An organic radical with 7 nuclei, in a field

An electron spin 1/2 has H = 300 Sᶻ + Σ A S·I (model values, MHz) with 1 × ¹⁴N (I = 1, A = 60), 4 × ¹H (I = 1/2, A = 30) and 2 × ¹⁹F (I = 1/2, A = 6). Bound the lowest energy E at M = Sᶻ + Σ Iᶻ = −3/2, −1/2 and 3/2.

Bounds are rounded outwards (lower ones down, upper ones up), and the pieces' minima and the coefficients in Hψ/ψ are rounded down. Gains and percentages come from the printed bounds.

A star of bonds has no sign problem, so by Perron–Frobenius each group's total spin K is maximal in the lowest state, K = (1, 2, 1). Give each a piece A S·K + βSᶻ − μm, with m = Sᶻ + Kᶻ. These sum to H − μM if Σβ = 300 + 2μ, and then E ≥ μM + the sum of their minima. Their lower Breit–Rabi levels are −A/4 − μm − ½√(A²(K+½)² + 2Aβm + β²), or AK/2 ± β/2 − μm in the stretched states m = ±(K+½). With μ = 0, β = (179, 103, 18) gives E ≥ −127.785 − 87.350 − 12.825 = −227.96 at every M.

Barta's bound is E ≥ min Hψ/ψ for any ψ > 0, with the off-diagonal elements made negative. View a group as 2K qubits with n up, and take ψ = Π zⁿ. To the diagonal energy, flip-flops add −Σ|A|z(2K − n)/2 with the electron up, and −Σ|A|n/(2z) with it down.

M = −3/2. The basis state Sᶻ = −1/2, Kᶻ = (1, −1, −1) gives E ≤ −(300 + 60×1 − 30×1 − 6×1)/2 = −162. With μ = −16.4 the minima are:
  A = 60, β = 123.2, at m = 1/2: −15 + 8.2 − ½√(90² + 7392 + 123.2²) ≥ −94.365
  A = 30, β = 153, at m = −3/2: −7.5 − 24.6 − ½√(75² − 13770 + 153²) ≥ −93.874
  A = 6, β = −9, at m = −3/2 (stretched): 3 + 4.5 − 24.6 ≥ −17.100
So E ≥ −94.365 − 93.874 − 17.100 + 24.6 = −180.739. With z = (3.15, 1.58, 1), Hψ/ψ is at least:
  electron up, Σn = 2: −202.8 + 124.5n₁ + 38.7n₂ + 6n₃, least at (0, 0, 2): −190.8
  electron down, Σn = 3: −87 − 39.524n₁ − 24.494n₂ − 6n₃, least at (2, 1, 0): −190.542
So E ≥ −190.8 by Barta. Diagonalizing 14 states certifies [−172.617, −172.616], with ⟨Kᶻ⟩ ≈ (0.85, −0.89, −1.00).

M = −1/2. The basis state Sᶻ = −1/2, Kᶻ = (1, 0, −1) gives E ≤ −(300 + 60×1 − 6×1)/2 = −177. With μ = −13.5 the minima are:
  A = 60, β = 127, at m = 1/2: −15 + 6.75 − ½√(90² + 7620 + 127²) ≥ −97.482
  A = 30, β = 151, at m = −1/2: −7.5 − 6.75 − ½√(75² − 4530 + 151²) ≥ −91.542
  A = 6, β = −5, at m = −3/2 (stretched): 3 + 2.5 − 20.25 ≥ −14.750
So E ≥ −97.482 − 91.542 − 14.750 + 6.75 = −197.024. With z = (3.25, 2.66, 1), Hψ/ψ is at least:
  electron up, Σn = 3: −273.6 + 127.5n₁ + 54.9n₂ + 6n₃, least at (0, 1, 2): −206.7
  electron down, Σn = 4: −87 − 39.231n₁ − 20.64n₂ − 6n₃, least at (2, 2, 0): −206.742
So E ≥ −206.742 by Barta. Diagonalizing 17 states certifies [−187.674, −187.673], with ⟨Kᶻ⟩ ≈ (0.89, 0.07, −1.00).

M = 3/2. The basis state Sᶻ = −1/2, Kᶻ = (1, 2, −1) gives E ≤ −(300 + 60×1 + 30×2 − 6×1)/2 = −207. With μ = −7 the minima are:
  A = 60, β = 179, at m = 1/2: −15 + 3.5 − ½√(90² + 10740 + 179²) ≥ −124.285
  A = 30, β = 103, at m = 3/2: −7.5 + 10.5 − ½√(75² + 9270 + 103²) ≥ −76.850
  A = 6, β = 4, at m = −3/2 (stretched): 3 − 2 − 10.5 ≥ −9.500
So E ≥ −124.285 − 76.850 − 9.500 − 10.5 = −221.135. With z = (4.08, 8.16, 1), Hψ/ψ is at least:
  electron up, Σn = 5: −653.4 + 152.4n₁ + 137.4n₂ + 6n₃, least at (0, 3, 2): −229.2
  electron down, Σn = 6: −87 − 37.353n₁ − 16.839n₂ − 6n₃, least at (2, 4, 0): −229.062
So E ≥ −229.2 by Barta. Diagonalizing 14 states certifies [−213.8447, −213.8446], with ⟨Kᶻ⟩ ≈ (0.99, 1.99, −1.00).

Each bound's distance from the upper end of E's enclosure, relative to that end's gain below the basis state. The last two bounds optimize a log ψ that is quadratic in the n's:
M | gain | pieces | Barta | quadratic, lower | quadratic, upper
−3/2 | 10.616 | 77% | 171% | −173.94 (12%) | −172.586 (0.28%)
−1/2 | 10.673 | 88% | 179% | −188.63 (9.0%) | −187.661 (0.11%)
3/2 | 6.8446 | 107% | 224% | −213.8447 (<0.01%) | −213.8446 (<0.01%)